Sharing the field among bonds: the XYZ model in a field on a graph of six sites and seven bonds

Each site has a spin ½ with Pauli matrices X, Y, Z, and a string is a product of these. Enclose the lowest eigenvalue E₀ of
  (a) H = −3X₁X₂ − Y₁Y₂ − 4X₁X₃ − 4X₂X₄ − 5X₃X₄ − Y₃Y₄ − 5X₃X₅ − Y₃Y₅ − Z₃Z₅ − 5X₄X₅ − Y₄Y₅ − Z₄Z₅ − 4X₅X₆ − 2Z₁ − 2Z₂ − 2Z₃ − 2Z₄ − 4Z₅ − 3Z₆
  (b) H = −2X₁X₂ + Z₁Z₂ − 2X₁X₃ − 2Y₁Y₃ − Z₁Z₃ − 2X₂X₄ − 2Y₂Y₄ − Z₂Z₄ − 3X₃X₄ − 2Y₃Y₄ − 2X₃X₅ − Z₃Z₅ − 2X₄X₅ − Z₄Z₅ − 4X₅X₆ + Z₅Z₆ − 8Z₁ − 8Z₂ − 8Z₃ − 8Z₄ − Z₅ − Z₆
  (c) H = −4X₁X₂ + 2Z₁Z₂ − 3X₁X₃ + Y₁Y₃ − 3X₂X₄ + Y₂Y₄ − 2X₃X₄ + 2Z₃Z₄ − 4X₃X₅ − Y₃Y₅ − Z₃Z₅ − 4X₄X₅ − Y₄Y₅ − Z₄Z₅ − 4X₅X₆ − Y₅Y₆ − 6Z₁ − 6Z₂ − 4Z₃ − 4Z₄ − 6Z₅ − 4Z₆

Bounds are rounded outwards (lower ones down, upper ones up). Percentages come from the rounded numbers as printed.

(a) Giving each term its own lowest eigenvalue, E₀ ≥ −51. On one bond, ZZ = q = ±1 is conserved, so YY = −qXX and the second Z is q times the first. That leaves two anticommuting strings, so xXX + yYY + zZZ with fields −b and −b′ has the lowest level qz − √((x − qy)² + (b + qb′)²), listed below for q = 1 and then −1. Each site's field may be divided among its bonds so as to raise the total. Split H into the left sides of
  −3X₁X₂ − Y₁Y₂ − 2Z₁ − (3/2)Z₂ ≥ min(−√(2² + (7/2)²), −√(4² + (1/2)²)) = −√65/2
  −4X₁X₃ ≥ min(−√(4² + 0²), −√(4² + 0²)) = −4
  −4X₂X₄ − (1/2)Z₂ ≥ min(−√(4² + (1/2)²), −√(4² + (1/2)²)) = −√65/2
  −5X₃X₄ − Y₃Y₄ − 2Z₃ − 2Z₄ ≥ min(−√(4² + 4²), −√(6² + 0²)) = −6
  −5X₃X₅ − Y₃Y₅ − Z₃Z₅ − 2Z₅ ≥ min(−1 − √(4² + 2²), 1 − √(6² + 2²)) = −1 − 2√5
  −5X₄X₅ − Y₄Y₅ − Z₄Z₅ − 2Z₅ ≥ −1 − 2√5
  −4X₅X₆ − 3Z₆ ≥ min(−√(4² + 3²), −√(4² + 3²)) = −5
So E₀ ≥ −17 − 4√5 − √65 ≥ −34.0066.

For an upper bound, take these blocks side by side (unnormalized, with Z = 1 on ↑):
  4|↑↑⟩ − 3|↑↓⟩ − 3|↓↑⟩ + 2|↓↓⟩ on sites 1 and 2, with ⟨X₁⟩ = ⟨X₂⟩ = −18/19, ⟨Z₁⟩ = ⟨Z₂⟩ = 6/19, ⟨X₁X₂⟩ = 17/19, ⟨Y₁Y₂⟩ = 1/19
  6|↑↑⟩ − 5|↑↓⟩ − 5|↓↑⟩ + 4|↓↓⟩ on sites 3 and 4, with ⟨X₃⟩ = ⟨X₄⟩ = −50/51, ⟨Y₃⟩ = ⟨Y₄⟩ = 0, ⟨Z₃⟩ = ⟨Z₄⟩ = 10/51, ⟨X₃X₄⟩ = 49/51, ⟨Y₃Y₄⟩ = 1/51
  3|↑↑⟩ − |↑↓⟩ − 2|↓↑⟩ + |↓↓⟩ on sites 5 and 6, with ⟨X₅⟩ = −14/15, ⟨Y₅⟩ = 0, ⟨Z₅⟩ = 1/3, ⟨Z₆⟩ = 11/15, ⟨X₅X₆⟩ = 2/3
A term's mean is the product of its parts' means in the blocks. This gives ⟨H⟩ = −3·(17/19) − 1/19 − 4·(−18/19)·(−50/51) − 4·(−18/19)·(−50/51) − 5·(49/51) − 1/51 − 5·(−50/51)·(−14/15) − (10/51)·(1/3) − 5·(−50/51)·(−14/15) − (10/51)·(1/3) − 4·(2/3) − 2·(6/19) − 2·(6/19) − 2·(10/51) − 2·(10/51) − 4·(1/3) − 3·(11/15) ≤ −32.5192.

Hence −34.0066 ≤ E₀ ≤ −32.5192, a gap of 4.6% of the trial energy's depth below the spectrum's mean (at 0). Numerically (uncertified) E₀ ≈ −32.6353, so the lower bound has 92% of the slack.

(b) Term by term, E₀ ≥ −63. Split H into the left sides of
  −2X₁X₂ + Z₁Z₂ − 6Z₁ − 8Z₂ ≥ min(1 − √(2² + 14²), −1 − √(2² + 2²)) = 1 − 10√2
  −2X₁X₃ − 2Y₁Y₃ − Z₁Z₃ − 2Z₁ − (1/2)Z₃ ≥ min(−1 − √(0² + (5/2)²), 1 − √(4² + (3/2)²)) = −7/2
  −2X₂X₄ − 2Y₂Y₄ − Z₂Z₄ − 3Z₄ ≥ min(−1 − √(0² + 3²), 1 − √(4² + 3²)) = −4
  −3X₃X₄ − 2Y₃Y₄ − (9/2)Z₃ − (5/2)Z₄ ≥ min(−√(1² + 7²), −√(5² + 2²)) = −5√2
  −2X₃X₅ − Z₃Z₅ − 3Z₃ + Z₅ ≥ min(−1 − √(2² + 2²), 1 − √(2² + 4²)) = −1 − 2√2
  −2X₄X₅ − Z₄Z₅ − (5/2)Z₄ ≥ min(−1 − √(2² + (5/2)²), 1 − √(2² + (5/2)²)) = −1 − √41/2
  −4X₅X₆ + Z₅Z₆ − 2Z₅ − Z₆ ≥ min(1 − √(4² + 3²), −1 − √(4² + 1²)) = −1 − √17
So E₀ ≥ −19/2 − 17√2 − √17 − √41/2 ≥ −40.8663.

For an upper bound, take these blocks side by side:
  7|↑↑⟩ − |↑↓⟩ on sites 1 and 3, with ⟨X₁⟩ = ⟨Y₃⟩ = ⟨X₁X₃⟩ = ⟨Y₁Y₃⟩ = 0, ⟨Z₁⟩ = 1, ⟨X₃⟩ = −7/25, ⟨Z₃⟩ = ⟨Z₁Z₃⟩ = 24/25
  7|↑↑⟩ − |↑↓⟩ on sites 2 and 4, with ⟨X₂⟩ = ⟨Y₄⟩ = ⟨X₂X₄⟩ = ⟨Y₂Y₄⟩ = 0, ⟨Z₂⟩ = 1, ⟨X₄⟩ = −7/25, ⟨Z₄⟩ = ⟨Z₂Z₄⟩ = 24/25
  2|↑↑⟩ − 3|↑↓⟩ − 2|↓↑⟩ + |↓↓⟩ on sites 5 and 6, with ⟨X₅⟩ = −7/9, ⟨Z₅⟩ = 4/9, ⟨Z₆⟩ = −1/9, ⟨X₅X₆⟩ = 8/9, ⟨Z₅Z₆⟩ = −4/9
This gives ⟨H⟩ = 1 − 24/25 − 24/25 − 3·(−7/25)·(−7/25) − 2·(−7/25)·(−7/9) − (24/25)·(4/9) − 2·(−7/25)·(−7/9) − (24/25)·(4/9) − 4·(8/9) − 4/9 − 8 − 8 − 8·(24/25) − 8·(24/25) − 4/9 + 1/9 ≤ −38.5729.

Hence −40.8663 ≤ E₀ ≤ −38.5729, a gap of 5.9% of the trial energy's depth below the spectrum's mean (at 0). Numerically E₀ ≈ −39.1648, so the lower bound has 74% of the slack.

(c) Term by term, E₀ ≥ −65. Split H into the left sides of
  −4X₁X₂ + 2Z₁Z₂ − 3Z₁ − 4Z₂ ≥ min(2 − √(4² + 7²), −2 − √(4² + 1²)) = −2 − √17
  −3X₁X₃ + Y₁Y₃ − 3Z₁ − (1/2)Z₃ ≥ min(−√(4² + (7/2)²), −√(2² + (5/2)²)) = −√113/2
  −3X₂X₄ + Y₂Y₄ − 2Z₂ − Z₄ ≥ min(−√(4² + 3²), −√(2² + 1²)) = −5
  −2X₃X₄ + 2Z₃Z₄ − 3Z₃ − 3Z₄ ≥ min(2 − √(2² + 6²), −2 − √(2² + 0²)) = 2 − 2√10
  −4X₃X₅ − Y₃Y₅ − Z₃Z₅ − (1/2)Z₃ − 2Z₅ ≥ min(−1 − √(3² + (5/2)²), 1 − √(5² + (3/2)²)) = −1 − √61/2
  −4X₄X₅ − Y₄Y₅ − Z₄Z₅ − 3Z₅ ≥ min(−1 − √(3² + 3²), 1 − √(5² + 3²)) = −1 − 3√2
  −4X₅X₆ − Y₅Y₆ − Z₅ − 4Z₆ ≥ min(−√(3² + 5²), −√(5² + 3²)) = −√34
So E₀ ≥ −36.7415.

For an upper bound, take these blocks side by side:
  4|↑↑⟩ + 2|↑↓⟩ + 2|↓↑⟩ + |↓↓⟩ on sites 1 and 2, with ⟨X₁⟩ = ⟨X₂⟩ = 4/5, ⟨Y₁⟩ = ⟨Y₂⟩ = 0, ⟨Z₁⟩ = ⟨Z₂⟩ = 3/5, ⟨X₁X₂⟩ = 16/25, ⟨Z₁Z₂⟩ = 9/25
  3|↑⟩ + 2|↓⟩ on site 3, with ⟨X₃⟩ = 12/13, ⟨Y₃⟩ = 0, ⟨Z₃⟩ = 5/13
  6|↑↑⟩ + 3|↑↓⟩ + 4|↓↑⟩ + 2|↓↓⟩ on sites 4 and 5, with ⟨X₄⟩ = 12/13, ⟨Y₄⟩ = ⟨Y₅⟩ = ⟨Y₄Y₅⟩ = 0, ⟨Z₄⟩ = 5/13, ⟨X₅⟩ = 4/5, ⟨Z₅⟩ = 3/5, ⟨X₄X₅⟩ = 48/65, ⟨Z₄Z₅⟩ = 3/13
  3|↑⟩ + |↓⟩ on site 6, with ⟨X₆⟩ = 3/5, ⟨Y₆⟩ = 0, ⟨Z₆⟩ = 4/5
This gives ⟨H⟩ = −4·(16/25) + 2·(9/25) − 3·(4/5)·(12/13) − 3·(4/5)·(12/13) − 2·(12/13)·(12/13) + 2·(5/13)·(5/13) − 4·(12/13)·(4/5) − (5/13)·(3/5) − 4·(48/65) − 3/13 − 4·(4/5)·(3/5) − 6·(3/5) − 6·(3/5) − 4·(5/13) − 4·(5/13) − 6·(3/5) − 4·(4/5) ≤ −33.0452.

Hence −36.7415 ≤ E₀ ≤ −33.0452, a gap of 11% of the trial energy's depth below the spectrum's mean (at 0). Numerically E₀ ≈ −34.0826, so the lower bound has 72% of the slack.